Ca¹⁸⁺: a lower bound from the local energy, built term by term

Electrons 1 and 2 move around a fixed nucleus of charge 20. Their distances from it are a and b, and from each other u, and ∇ acts on the coordinates of both. E is the ground-state energy. In units of 1/20 bohr and 400 hartree
  H = −∇²/2 + V, with V = −1/a − 1/b + 1/(20u).
A large variational calculation gives E ≈ −0.969143 (computed), and the continuum starts at −0.5. The task is to prove a lower bound without a basis set.

Use Hylleraas's coordinates s = a + b, t = a − b and u. Let p = ab, and let c = (a² + b² − u²)/(2ab) be the cosine of the angle at the nucleus. So V = 1/(20u) − s/p, and the configurations are |t| ≤ u ≤ s. The lowest state is unique and has no nodes, so it is a function of s, t and u that is even in t. With Δ = ∇²,
  |∇s|² = 2, |∇t|² = 2, |∇u|² = 2, ∇s·∇t = 0, ∇s·∇u = s(1 − c)/u, ∇t·∇u = t(1 + c)/u, Δs = 2s/p, Δt = −2t/p, Δu = 4/u.

The local energy of φ = exp(−S) is
  W = Hφ/φ = V + ΔS/2 − |∇S|²/2.
For any state ψ of this form, integration by parts gives ⟨ψ|H − W|ψ⟩ = ∫|∇ψ − ψ∇φ/φ|²/2 ≥ 0, so E ≥ inf W (Barta's inequality). Here S must be finite inside the region. It may have cusps, but no kink across a surface, which would add a delta function to W. W is concave in the coefficients of S, so optimizing them is a convex problem with one constraint for each configuration, and only a few constraints are active. Adding a multiple of f to S changes W at the rate Δf/2 − ∇S·∇f. It can raise the best bound by at most its coefficient times the sum of these rates, weighted by the active constraints' Lagrange multipliers. Limits are for ε → 0⁺. Where W diverges, the constraint is that its leading coefficient is not negative, and the rates are those of that coefficient. The rates use the printed coefficients. Multipliers and optimized values are only computed. The multipliers add up to 1, apart from those where W diverges, and negligible ones are left out. “Proved” means that W ≥ the bound, with its denominators cleared, was verified rigorously for all configurations by Bernstein subdivision. Proved bounds are rounded down, and the gaps and their percentages come from the bounds and E as printed.

Start with S = αs + βu, for which
  W = (40β + 1)/(20u) − α² − β² − αβs(1 − c)/u + (α − 1)s/p.
With β = 0 and α = 1, E ≥ −1 is proved, which leaves a gap of 0.031 to the computed E.
At the optimum, the active constraints are:
  (1) s = 2/ε, t = 1/ε, u = 1/ε (both far away, in line on the same side of the nucleus): W → −α² − β², multiplier 1
  (2) s = 2 + ε, t = 2, u = 2 (electron 2 at the nucleus, in line on the same side of the nucleus): εW → 2α − 2, multiplier 1

Each new term comes from a scan of simple ones, with constants sized from the variational wave function. Every candidate in turn is added, with all the coefficients roughly optimized, and one is picked by how much of the gap it closes, with a penalty for a long Δf. The other candidates shown are sampled afterwards, favouring those that gain, but leaving out any that beat it or nearly tie. Pairs of the candidates shown are tried too, though some may be skipped. A pair is kept only if it looks clearly better than those tried that include the term picked and have no tiny coefficient. The search also tries dropping a term that it added earlier, or changing any constant in it. These tries are reported only when they are adopted.

Round 1. About 90 candidates are tried for a term γf, including these:
  f = t⁴/(10 + s)⁴, Δf = 24t²/(10 + s)⁴ − 8t⁴/(p(10 + s)⁴) − 8st⁴/(p(10 + s)⁵) + 40t⁴/(10 + s)⁶.
  f = ln(5 + s + u), Δf = 4/(u(5 + s + u)) + 2s/(p(5 + s + u)) − 4/(5 + s + u)² − 2s(1 − c)/(u(5 + s + u)²).
  f = ln(5 + a) + ln(5 + b), Δf = 2/(a(5 + a)) − 1/(5 + a)² + 2/(b(5 + b)) − 1/(5 + b)².
  f = t²/s, Δf = 4/s + 4t²/s³ − 6t²/(sp).
  f = st²/(s² + t²), Δf = 4s(s⁴ − 10s²t² + 5t⁴)/((s² + t²)²(s² − t²)).
  f = ln(20 + s + u), Δf = 4/(u(20 + s + u)) + 2s/(p(20 + s + u)) − 4/(20 + s + u)² − 2s(1 − c)/(u(20 + s + u)²).
  f = t²/(s + u), Δf = 4/(s + u) − 4t²/(p(s + u)) − 4t²(2 + c)/(u(s + u)²) − 2st²/(p(s + u)²) + 4st²(1 − c)/(u(s + u)³) + 8t²/(s + u)³.
With all the coefficients optimized again:
  f | rates at (1), (2) | weighted sum | best γ | bound
  t⁴/(10 + s)⁴ | 0, −0.0036 | −0.0036 | no gain (meaning under about 1% of what is left to gain)
  ln(5 + s + u) | 0, 0.22 | 0.22 | no gain
  ln(5 + a) + ln(5 + b) | 0, 0.4 | 0.4 | 0.32 | −0.980
  t²/s | 0.5, −6 | −5.5 | −0.0036 | −0.987
  st²/(s² + t²) | 0.24, −1 | −0.76 | −0.012 | −0.991
  ln(20 + s + u) | 0, 0.083 | 0.083 | no gain
  t²/(s + u) | 0.22, −2.5 | −2.3 | −0.0078 | −0.985
Keep ln(5 + a) + ln(5 + b), so that S = αs + βu + γ(ln(5 + a) + ln(5 + b)).
With γ = 0.3, β = −0.004 and α = 0.944, E ≥ −0.9802 is proved, which leaves a gap of 0.011.
At the optimum, the active constraints are:
  (1) s = 3.71, t = 2.63, u = 2.63 (in line on the same side of the nucleus): multiplier 0.59
  (2) s = 2.36, t = 0, u = 2.36 (in line on opposite sides of the nucleus): multiplier 0.41
Constraint (1) lies on u = t, where
  W = (40β + 1)/(20t) + 4γ/((10 + s − t)(s − t)) − 2γ/(10 + s − t)² + 2γ/((5 + 0.5s + 0.5t)(s + t)) − γ/(2(5 + 0.5s + 0.5t)²) + 4(α − 1)s/(s² − t²) − (α + γ/(10 + s − t) + 0.5γ/(5 + 0.5s + 0.5t))² − (β − γ/(10 + s − t) + 0.5γ/(5 + 0.5s + 0.5t))².

Round 2. About 90 candidates are tried for a term δf, including these:
  f = t²/(5 + s + u), Δf = 4/(5 + s + u) − 4t²/(p(5 + s + u)) − 4t²(2 + c)/(u(5 + s + u)²) − 2st²/(p(5 + s + u)²) + 4st²(1 − c)/(u(5 + s + u)³) + 8t²/(5 + s + u)³.
  f = t²/u, Δf = −4t²(1 + c)/u³ + 4/u − 4t²/(up).
  f = t⁴/(10 + s)⁴.
  f = ln(0.5 + a) + ln(0.5 + b), Δf = 2/(a(0.5 + a)) − 1/(0.5 + a)² + 2/(b(0.5 + b)) − 1/(0.5 + b)².
With all the coefficients optimized again:
  f | rates at (1), (2) | weighted sum | best δ | bound
  t²/(5 + s + u) | −0.64, 0.21 | −0.29 | −0.019 | −0.9765
  t²/u | −3.8, 0.85 | −1.9 | −0.0043 | −0.9743
  t⁴/(10 + s)⁴ | −0.00069, 0 | −0.00041 | −1.2 | −0.9795
  ln(0.5 + a) + ln(0.5 + b) | 0.14, −0.52 | −0.13 | −0.0079 | −0.9790
Keep t²/u, so that S = αs + βu + γ(ln(5 + a) + ln(5 + b)) + δt²/u.
With δ = −0.004, γ = 0.12, β = −0.009 and α = 0.9726, E ≥ −0.9744 is proved, which leaves a gap of 0.0053.
At the optimum, the active constraints are:
  (1) s = 1.66, t = 0, u = 1.42 (118° apart as seen from the nucleus): multiplier 0.61
  (2) s = 6.9, t = 5.1, u = 5.1 (in line on the same side of the nucleus): multiplier 0.39
Constraint (1) lies on t = 0, where
  W = −β²(s² − u²)/s² + 4(α − 1)/s + (40β + 40δ + 1)/(20u) + 4γ/(s(5 + 0.5s)) − γ/(5 + 0.5s)² − (α + βu/s + γ/(5 + 0.5s))².

Round 3. About 90 candidates are tried for a term ηf, including these:
  f = ln(20 + u²), Δf = 12/(20 + u²) − 8u²/(20 + u²)².
  f = u², Δf = 12. It makes ε²W → −4η² at s = 1/ε, t = 0, u = 1/ε, so η = 0.
  f = u/(3 + s), Δf = 4/(u(3 + s)) − 2s(1 − c)/(u(3 + s)²) − 2su/(p(3 + s)²) + 4u/(3 + s)³.
  f = u²/(5 + u), Δf = 12/(5 + u) − 12u/(5 + u)² + 4u²/(5 + u)³.
  f = su²/(10 + s² + t²).
  f = u/(10 + s), Δf = 4/(u(10 + s)) − 2s(1 − c)/(u(10 + s)²) − 2su/(p(10 + s)²) + 4u/(10 + s)³.
With all the coefficients optimized again:
  f | rates at (1), (2) | weighted sum | best η | bound
  ln(20 + u²) | 0.039, 0.089 | 0.059 | 0.045 | −0.9728
  u/(3 + s) | −0.14, 0.090 | −0.050 | −0.012 | −0.9738
  u²/(5 + u) | 0.082, 0.37 | 0.19 | 0.019 | −0.9724
  su²/(10 + s² + t²) | 0.29, 0.56 | 0.40 | 0.0064 | −0.9729
  u/(10 + s) | −0.039, 0.040 | −0.0082 | −0.14 | −0.9738
Keep u²/(5 + u), so that S = αs + βu + γ(ln(5 + a) + ln(5 + b)) + δt²/u + ηu²/(5 + u).
With η = 0.02, δ = −0.003, γ = 0.22, β = −0.02 and α = 0.956, E ≥ −0.9726 is proved, which leaves a gap of 0.0035.
At the optimum, the active constraints are:
  (1) s = 3.55, t = 2.13, u = 2.88 (86° apart as seen from the nucleus): multiplier 0.83
  (2) s = 1.32, t = 0, u = 0.66 (60° apart as seen from the nucleus): multiplier 0.17

Round 4. About 90 candidates are tried for a term ζf, including these:
  f = s²/(3 + s), Δf = 4/(3 + s) + 4s²/(p(3 + s)) − 8s/(3 + s)² − 2s³/(p(3 + s)²) + 4s²/(3 + s)³.
  f = t²/(20 + u²), Δf = 4/(20 + u²) − 4t²/(p(20 + u²)) − 4t²(5 + 2c)/(20 + u²)² + 16t²u²/(20 + u²)³.
  f = s²/(10 + s), Δf = 4/(10 + s) + 4s²/(p(10 + s)) − 8s/(10 + s)² − 2s³/(p(10 + s)²) + 4s²/(10 + s)³.
  f = t²/(1 + u), Δf = 4/(1 + u) − 4t²/(p(1 + u)) − 4t²(2 + c)/(u(1 + u)²) + 4t²/(1 + u)³.
  f = su²/(5 + s² + t²).
With all the coefficients optimized again:
  f | rates at (1), (2) | weighted sum | best ζ | bound
  s²/(3 + s) | −0.10, 0.77 | 0.048 | 0.0018 | −0.9723
  t²/(20 + u²) | −0.093, 0.098 | −0.061 | −0.013 | −0.9719
  s²/(10 + s) | −0.016, 0.37 | 0.050 | 0.0071 | −0.9722
  t²/(1 + u) | −0.56, 1.2 | −0.26 | −0.0044 | −0.9715
  su²/(5 + s² + t²) | −0.084, 0.98 | 0.097 | 0.0011 | −0.9723
Keep t²/(1 + u), so that S = αs + βu + γ(ln(5 + a) + ln(5 + b)) + δt²/u + ηu²/(5 + u) + ζt²/(1 + u).
With ζ = −0.0044, η = 0.019, δ = −0.001, γ = 0.17, β = −0.02 and α = 0.964, E ≥ −0.9716 is proved, which leaves a gap of 0.0025.
At the optimum, the active constraints are:
  (1) s = 2.71, t = 1.2, u = 1.81 (68° apart as seen from the nucleus): multiplier 0.71
  (2) s = 5.65, t = 3.8, u = 5.65 (in line on opposite sides of the nucleus): multiplier 0.19
  (3) s = 1.6, t = 0, u = 0.9 (68° apart as seen from the nucleus): multiplier 0.1
  (4) s = ε + ε², t = ε, u = ε (both at the nucleus, in line on the same side of the nucleus): ε²W → 2α + 2γ/5 − 4δ − 2, multiplier 0.039
  (5) s = ε, t = 0, u = ε (both at the nucleus, in line on opposite sides of the nucleus): εW → 4α + 2β + 0.8γ + 2δ − 3.95, multiplier 0.025

Round 5. About 80 candidates are tried for a term κf, including these:
  f = u/(3 + s)², Δf = 4/(u(3 + s)²) − 4s(1 − c)/(u(3 + s)³) − 4su/(p(3 + s)³) + 12u/(3 + s)⁴.
  f = t²/(5 + u²), Δf = 4/(5 + u²) − 4t²/(p(5 + u²)) − 4t²(5 + 2c)/(5 + u²)² + 16t²u²/(5 + u²)³.
  f = t²/(3 + s)³, Δf = 4/(3 + s)³ − 4t²/(p(3 + s)³) − 6st²/(p(3 + s)⁴) + 24t²/(3 + s)⁵.
  f = u²/(1 + s)³, Δf = 12/(1 + s)³ − 12s(1 − c)/(1 + s)⁴ − 6su²/(p(1 + s)⁴) + 24u²/(1 + s)⁵.
With all the coefficients optimized again:
  f | rates at (1), (2), (3), (4), (5) | weighted sum | best κ | bound
  u/(3 + s)² | 0.0093, −0.0099, 0.033, 0, 0.22 | 0.014 | 0.053 | −0.97107
  t²/(5 + u²) | −0.094, 0.13, 0.34, 0, 0 | −0.0080 | no gain
  t²/(3 + s)³ | 0.0040, 0.0020, 0.021, 0, 0 | 0.0053 | 0.14 | −0.97081
  u²/(1 + s)³ | 0.064, −0.027, 0.15, 0, 0 | 0.055 | 0.0087 | −0.97113
Keep t²/(3 + s)³, so that S = αs + βu + γ(ln(5 + a) + ln(5 + b)) + δt²/u + ηu²/(5 + u) + ζt²/(1 + u) + κt²/(3 + s)³.
With κ = 0.14, ζ = −0.006, η = 0.019, δ = −0.001, γ = 0.17, β = −0.0202 and α = 0.9642, E ≥ −0.97087 is proved, which leaves a gap of 0.0017.
At the optimum, the active constraints are:
  (1) s = 2.73, t = 1.19, u = 1.87 (72° apart as seen from the nucleus): multiplier 0.61
  (2) s = 5.6, t = 3.8, u = 5.6 (in line on opposite sides of the nucleus): multiplier 0.2
  (3) s = 2.01, t = 0, u = 0.93 (55° apart as seen from the nucleus): multiplier 0.19
  (4) s = 0.8 + ε, t = 0.8, u = 0.8 (electron 2 at the nucleus, in line on the same side of the nucleus): the coefficient of 1/ε in W, multiplier 0.078
  (5) s = ε + ε², t = ε, u = ε (both at the nucleus, in line on the same side of the nucleus): ε²W → 2α + 2γ/5 − 4δ − 2, multiplier 0.012
  (6) s = 1.5ε, t = ε, u = 1.5ε (both at the nucleus, in line on opposite sides of the nucleus): εW → 4.8α + 4β/3 + 0.96γ − 44δ/15 − 143/30, multiplier 0.0084

Round 6. About 50 candidates are tried for a term νf, including these:
  f = t²/(10 + s), Δf = 4/(10 + s) − 4t²/(p(10 + s)) − 2st²/(p(10 + s)²) + 4t²/(10 + s)³.
  f = u²/s, Δf = 4(2 + c)/s + 4u²/s³ − 2u²/(sp).
  f = u/(3 + s)².
  f = t²/(s + u).
With all the coefficients optimized again:
  f | rates at (1), (2), (3), (4), (5), (6) | weighted sum | best ν | bound
  t²/(10 + s) | 0.017, −0.25, 0.17, −0.31, 0, 0 | −0.032 | −0.0020 | −0.97078
  u²/s | 0.782, −2.58, 1.95, −2, −2, −2.13 | 0.13 | 0.00083 | −0.97075
  u/(3 + s)² | 0.0059, −0.011, 0.044, −0.058, 0, 0.15 | 0.0065 | 0.075 | −0.97045
  t²/(s + u) | 0.036, −0.073, 0.68, −2.5, −2.5, −1.9 | −0.10 | −0.0029 | −0.97074
Keep u/(3 + s)², so that S = αs + βu + γ(ln(5 + a) + ln(5 + b)) + δt²/u + ηu²/(5 + u) + ζt²/(1 + u) + κt²/(3 + s)³ + νu/(3 + s)².
With ν = 0.075, κ = 0.09, ζ = −0.006, η = 0.022, δ = −0.00067, γ = 0.155, β = −0.02416 and α = 0.968, E ≥ −0.97049 is proved, which leaves a gap of 0.0013.

In all, S = 0.968s − 0.02416u + 0.155(ln(5 + a) + ln(5 + b)) − 0.00067t²/u + 0.022u²/(5 + u) − 0.006t²/(1 + u) + 0.09t²/(3 + s)³ + 0.075u/(3 + s)²
gives E ≥ −0.97049. The gap is 4.4% of the first one, and 0.29% of the binding energy. Optimized, all the terms give −0.97045, and leaving out one that was added earlier would give:
  without ln(5 + a) + ln(5 + b): −0.9789
  without t²/u: −0.97054
  without u²/(5 + u): −0.9728
  without t²/(1 + u): −0.9717
  without t²/(3 + s)³: −0.97107